Two-sided bounds on the ionization energies of 1,2-dichloroethane

1,2-Dichloroethane, C₂H₄Cl₂, has the SMILES ClCCCl, whose order numbers its heavy atoms. The conformer taken has these (x, y, z) in Å and their images under x → −x and (y, z) → (−y, −z): Cl1 (0, 0.15, 2.15), C2 (0, −0.56, 0.51), H on C2 (0.89, −1.19, 0.41). Ĥ is the Coulomb Hamiltonian of 10 electrons (40 more are frozen) in 7 orbitals: 9ag² 9bu² 3bg² 3au² 10ag² of Hartree–Fock (RHF) in cc-pVDZ, and the span of their 2 most occupied MP2 natural virtuals. Its rounded integrals define a finite-basis problem, not the continuum one. Energies are in eV, with totals counted from E(RHF) = −997.079 Eh. The Fock levels are 9ag −14.28, 9bu −12.51, 3bg −12.19, 3au −12.09, 10ag −11.94, 10bu 9.52 and 11ag 11.31. Percentages are uncertified weights of vectors in excitations i → a of the RHF determinant (only the largest are listed).

ψ is the lowest of 59 ¹Ag states (in C₂h). Bound the vertical ionization energies I₁ ≤ I₂ ≤ …, counted within each symmetry, to ²Ag, ²Au and ²Bg states of C₂H₄Cl₂⁺ in the same orbitals, with trial spaces of up to n + 1 holes and n particles (1h, 2h1p, …) and sharp floors under higher levels. Bounds are rounded outwards. Widths are taken from the printed bounds; other table entries, intermediate steps and diagnostics use unrounded values.

As exceptions, the intervals for I + ε and comparisons between bounds come from the printed numbers. In the tables, the Ritz value θ₁ is an upper bound, and so is rounded up.

A converged Temple bound fixes ψ's energy at −0.2336. Counted from there, Ritz values θ_j are upper bounds on I_j. Let W be the Gram matrix of their residuals, with W₁₁ = σ₁². Let β_m be level m + 1, rounded down after an untimed diagonalization and proved by a Cholesky factorization, so that I_(m+1) ≥ β_m. If θ_m < β_m, the eigenvalues of the m×m matrix θ_j δ_jk − W_jk/√((β_m − θ_j)(β_m − θ_k)) are lower bounds on I₁ to I_m (Lehmann; Temple for m = 1).

²Ag has 128 states, beginning with 98% 10ag hole, 99% 9ag hole, 85% 3bg 3au → 10bu and 77% 9bu 10ag → 10bu, and β₁ = 14.37, β₂ = 22.78 and β₃ = 23.08. The bare 10ag hole has θ = 11.941 + 0.234, and 39% of its variance is from 2h1p terms; its largest part is 28% 9ag 9bu → 10bu. At 2h1p, θ₁ = 11.922, θ₂ = 14.491, W₁₁ = 6.592, W₂₂ = 3.164 and |W₁₂| = 0.3412. Temple gives I₁ ≥ 11.922 − 6.592/(14.37 − 11.922) ≈ 9.22. For m = 2 the diagonal is 11.922 − 6.592/10.858 = 11.31 and 14.491 − 3.164/8.289 = 14.11, and the coupling 0.3412/√(10.858×8.289) = 0.0360, so I₁ ≥ 11.31 and I₂ ≥ 14.10.
space | size | ms | θ₁ | σ₁ | I₁ ≥ (m = 1) | I₁ ≥ (m = 2) | I₁ ≥ (m = 3) | I₂ without β₁
1h | 2 | 0.2 | 12.18 | 3.44 | 6.78 | 11.04 | – | [14.06, 14.52]
2h1p | 15 | 0.2 | 11.93 | 2.57 | 9.22 | 11.31 | – | [14.10, 14.50]
3h2p | 58 | 0.4 | 11.7272 | 0.319 | 11.6886 | 11.7179 | 3.0315 | [14.3779, 14.3804]
4h3p | 107 | 0.6 | 11.7257 | 0.170 | 11.7147 | 11.7230 | 11.7230 | [14.3789, 14.3802]
At 1h, m = 2 is 4.7 times as tight as Temple. At 3h2p, m = 3 is 230 times looser than Temple.

²Au has 120 states, beginning with 98% 3au hole, 53% 3bg 10ag → 10bu, 46% 3bg 10ag → 10bu and 61% 3au 10ag → 11ag, and β₁ = 22.26, β₂ = 22.94 and β₃ = 24.45. The bare 3au hole has θ = 12.091 + 0.234, and 39% of its variance is from 2h1p terms; its largest part is 24% 9ag 3bg → 10bu. At 2h1p, Temple gives I₁ ≥ 12.056 − 2.630²/(22.26 − 12.056) ≈ 11.37.
space | size | ms | θ₁ | σ₁ | I₁ ≥ (m = 1) | I₁ ≥ (m = 2) | I₁ ≥ (m = 3)
1h | 1 | 0.1 | 12.33 | 3.51 | 11.08 | – | –
2h1p | 13 | 0.3 | 12.06 | 2.63 | 11.37 | −1.19 | 11.47
3h2p | 56 | 0.4 | 11.854 | 0.367 | 11.840 | 11.840 | 11.842
4h3p | 102 | 0.5 | 11.8513 | 0.173 | 11.8483 | 11.8485 | 11.8488
At 2h1p, m = 2 is 19 times looser than Temple.

²Bg has 120 states, beginning with 98% 3bg hole, 53% 3au 10ag → 10bu, 48% 3au 10ag → 10bu and 61% 3bg 10ag → 11ag, and β₁ = 22.19, β₂ = 22.93 and β₃ = 24.46. The bare 3bg hole has θ = 12.191 + 0.234, and 38% of its variance is from 2h1p terms; its largest part is 25% 9ag 3au → 10bu. At 2h1p, Temple gives I₁ ≥ 12.169 − 2.631²/(22.19 − 12.169) ≈ 11.47.
space | size | ms | θ₁ | σ₁ | I₁ ≥ (m = 1) | I₁ ≥ (m = 2) | I₁ ≥ (m = 3)
1h | 1 | 0.1 | 12.43 | 3.50 | 11.17 | – | –
2h1p | 13 | 0.2 | 12.17 | 2.63 | 11.47 | 2.17 | 11.58
3h2p | 56 | 0.3 | 11.966 | 0.361 | 11.953 | 11.953 | 11.955
4h3p | 102 | 0.5 | 11.9638 | 0.176 | 11.9607 | 11.9609 | 11.9613
At 2h1p, m = 2 is 14 times looser than Temple.

The best bounds, including those from β, compare with Koopmans' theorem (ε is the Fock level, as rounded) as follows, for the distinct tabulated levels enclosed to within 2 eV:
state | largest part | I | width/I | Koopmans' −ε | I + ε
1 ²Ag | 98% 10ag hole | [11.7230, 11.7257] | 0.023% | 11.94 | [−0.2170, −0.2143]
1 ²Au | 98% 3au hole | [11.8488, 11.8513] | 0.021% | 12.09 | [−0.2412, −0.2387]
1 ²Bg | 98% 3bg hole | [11.9613, 11.9638] | 0.021% | 12.19 | [−0.2287, −0.2262]
2 ²Ag | 99% 9ag hole | [14.3789, 14.3802] | 0.0090% | 14.28 | [0.0989, 0.1002]